A moment bootstrap for the Hubbard model on a branched chain with three sites per cell at n = 1

Spin-½ electrons move on an infinite one-dimensional lattice with sites A, B and C in each cell. Each cell's bonds, with the far end's cell offset in brackets, are of three types:
  α: A–B
  β: A–C
  γ: B–B(1)
Coordination numbers are 2 for A, 3 for B, and 1 for C.

  H = −Σ_bonds t T_ij + Σ_sites (U/2) q_i²,

with T_ij = Σ_σ (c†_iσ c_jσ + h.c.) and q_i = n_i − 1. Here t = 1 and U = 6. There is n = 1 electron per site, and e is the ground-state energy per site. Which families of operators raise the lower bound on e most?

Bounds on e are rounded outwards (lower ones down, upper ones up), and a tiny safety margin can shift even round values. Gaps and percentages come from the rounded bounds.

For any operators O_a, the matrix ⟨O_a† O_b⟩ is positive semidefinite. The expectation values (moments) of a ground state averaged over the symmetries of H, particle–hole included, obey this. So the least energy of all symmetric moments that do, and that have the given density, is a lower bound, which a sum of squares certifies. Sites are named by position, so B1 is site B of cell 1. The equations of motion
  [c↑(A0), H] = 6(n↓(A0) − ½) c↑(A0) − [c↑(B0) + c↑(C0)],
  [c↑(B1), H] = −[c↑(B0) + c↑(A1) + c↑(B2)] + 6(n↓(B1) − ½) c↑(B1),
  [c↑(C0), H] = −c↑(A0) + 6(n↓(C0) − ½) c↑(C0)
suggest which O to try.

Positive density matrices on single bonds, kept throughout, give e ≥ −1.0001. At that optimum the amplitudes g = ⟨c†_i↑ c_j↑⟩ around site B have Σg² = 3 × 0.400² ≈ 0.480, above Pauli's limit ⟨n↑⟩(1 − ⟨n↑⟩) = 0.500 × 0.500 ≈ 0.250. Operators are taken from windows: those of radius 0 to 2, counted in bonds, around the sites A0 B0 C0 B1 hold 4, 7 and 12 sites. Taking as O every c_i and c†_i in the largest window gives −0.8605. That optimum has Σg² = 3 × 0.2788² ≈ 0.233. The site is empty, spin up, spin down or doubly occupied with probabilities 0.0425, 0.4575, 0.4575 and 0.0425, for which Cauchy–Schwarz allows 0.4575(√0.0425 + √0.0425)² ≈ 0.078, so no state has these moments. Adding b_iσ = (2n_i,−σ − 1)c_iσ gives −0.5198. With windows of radius 0, 1 and 2 this bound is −0.6717, −0.5284 and −0.5198.

Upper bounds come from trial states. Uncorrelated sites, filled at random so as to minimize just the on-site terms, have energy 0. A Hartree–Fock state in a doubled cell (local spins up to 0.47, hardly any net spin) gives e ≤ −0.3213. Matrix-product states of bond dimension 16, 40 and 100 give e ≤ −0.4100, −0.4168 and −0.4173. A gap is the distance from a lower bound to −0.4173, relative to the energy 0.4173 gained over the uncorrelated sites.

Each round now tries every remaining family and keeps the best. One-site operators fill the window of radius 2, and the others that of radius 1, which has 6 bonds. Here a pair i, j is a bond; a triple i, j, k is any three connected sites; l is two bonds from i; S is the spin. Adjoints and all spin components are included. The 3-site ρ is the density matrix of the sites A0 B0 C0, A0 B0 B1 and B0 B1 B2. A ground state also has ⟨[H, O]⟩ = 0, which is tried for number-conserving O of low degree whose equation needs no new moments. Each entry is the rise of the rounded lower bound, in percent of the distance 0.1025 from −0.5198 to the upper bound, and 0 stands for anything under 0.05.
family | new moments at first | round 1 | round 2 | round 3 | round 4 | round 5 | round 6
{n_i, n_i², S_i, c†_i c_j} | 109 | 10.5 | 0 | 0 | 0.1 | 0.2 | 0.2
{c_i c_i, c_i c_j} | 36 | 0 | 0 | 0 | 0 | 0.1 | 0.1
q_i c_j | 62 | 17.5 | 1.3 | 1.0 | 0.9 | 0.6 | 0.7
S_i c_j | 74 | 61.5 | kept | kept | kept | kept | kept
c†_i c_j c_j | 60 | 7.1 | 1.3 | 1.2 | 1.0 | 0.5 | 0.6
S_i S_j | 24 | 0 | 0 | 0 | 0 | 0 | 0
{c†_i b_j, b†_i b_j} | 135 | 3.4 | 0 | 0 | 0 | 0 | 0
S_i b_j | 74 | 42.7 | 11.4 | kept | kept | kept | kept
c†_i c_j c_k | 295 | 17.3 | 4.1 | 2.3 | 2.4 | kept | kept
q_i q_j c_k | 226 | 0 | 0 | 0.2 | 0.1 | 0.2 | 0.5
c_i c_j c_k | 52 | 0 | 0 | 0 | 0 | 0.1 | 0.1
S_i c_l | 108 | 15.7 | 5.2 | 3.3 | kept | kept | kept
3-site ρ | 102 | 33.3 | 3.1 | 1.6 | 1.2 | 0.7 | 1.2
⟨[H, O]⟩ = 0 | 0 | 0.3 | 1.1 | 2.0 | 1.8 | 1.7 | kept
Once S_i c_j is in, the gain from ⟨[H, O]⟩ = 0 grows from 0.3% to 1.1%. Most of what S_i b_j offered in round 1 is also supplied by S_i c_j. Most of what 3-site ρ offered in round 1 is also supplied by S_i c_j.

In the ladder each row adds to those above it. The last columns are some uncertified means at one optimum. Sums and limits use their unrounded values.
added | moments | largest matrix | seconds for this solve alone | lower bound | gap | T_ij on α | T_ij on β | T_ij on γ | S_i·S_j on α | S_i·S_j on γ | Σg² | its Cauchy–Schwarz limit
bonds only | 21 | 4 | <0.1 | −1.0001 | 140% | 1.600 | 1.600 | 1.600 | −0.600 | −0.600 | 0.480 | 0.160
c_i | 31 | 12 | <0.1 | −0.8605 | 106% | 1.115 | 1.115 | 1.115 | −0.686 | −0.686 | 0.233 | 0.078
b_i | 54 | 24 | <0.1 | −0.5198 | 25% | 0.809 | 1.006 | 0.774 | −0.478 | −0.446 | 0.116 | 0.126
S_i c_j | 128 | 36 | <0.1 | −0.4568 | 9.5% | 0.666 | 0.996 | 0.807 | −0.251 | −0.324 | 0.109 | 0.135
S_i b_j | 237 | 48 | <0.1 | −0.4451 | 6.7% | 0.646 | 0.995 | 0.805 | −0.248 | −0.326 | 0.107 | 0.138
S_i c_l | 416 | 62 | 0.1 | −0.4417 | 5.8% | 0.633 | 1.001 | 0.794 | −0.240 | −0.324 | 0.104 | 0.137
c†_i c_j c_k | 982 | 104 | 0.9 | −0.4392 | 5.2% | 0.622 | 1.000 | 0.786 | −0.235 | −0.326 | 0.101 | 0.136
⟨[H, O]⟩ = 0 | 982 | 104 | 1 | −0.4375 | 4.8% | 0.577 | 1.012 | 0.792 | −0.217 | −0.338 | 0.099 | 0.134
3-site ρ | 1015 | 104 | 0.9 | −0.4363 | 4.6% | 0.560 | 1.022 | 0.794 | −0.202 | −0.344 | 0.098 | 0.133
all the others at once | 2131 | 149 | 6 | −0.4341 | 4.0% | 0.550 | 1.028 | 0.796 | −0.192 | −0.337 | 0.098 | 0.134
A spin with three neighbours has Σ_j S_i·S_j ≥ −1.25. In the row 'b_i', site B holds a spin with probability 0.852, which allows −1.065, yet the sum is −1.371. The later rows respect this to 0.01 at that site.

From the bound −0.4363 after round 6, leaving out c_i costs 0.0225; b_i costs 0.0176; S_i c_j costs 0.0084; S_i b_j costs 0.0064; S_i c_l costs 0.0026; ⟨[H, O]⟩ = 0 costs 0.0022; c†_i c_j c_k costs 0.0018; 3-site ρ costs 0.0012.

The gap 0.0168 of the best bound splits among the terms of H by the difference of their uncertified means:
term | coefficient per site | mean in the bound | in the best trial state | part of the gap
q_i² on A | 1 | 0.1170 | 0.1182 | 0.0012
q_i² on B | 1 | 0.1590 | 0.1470 | −0.0120
q_i² on C | 1 | 0.0817 | 0.0809 | −0.0008
T_ij on α bonds | −1/3 | 0.5504 | 0.5700 | −0.0065
T_ij on β bonds | −1/3 | 1.0284 | 1.0177 | 0.0036
T_ij on γ bonds | −1/3 | 0.7965 | 0.7026 | 0.0313

Result: −0.4341 ≤ e ≤ −0.4173, a gap of 4.0%. The best mean-field energy found, −0.3213, is too high by 0.0960 to 0.1128.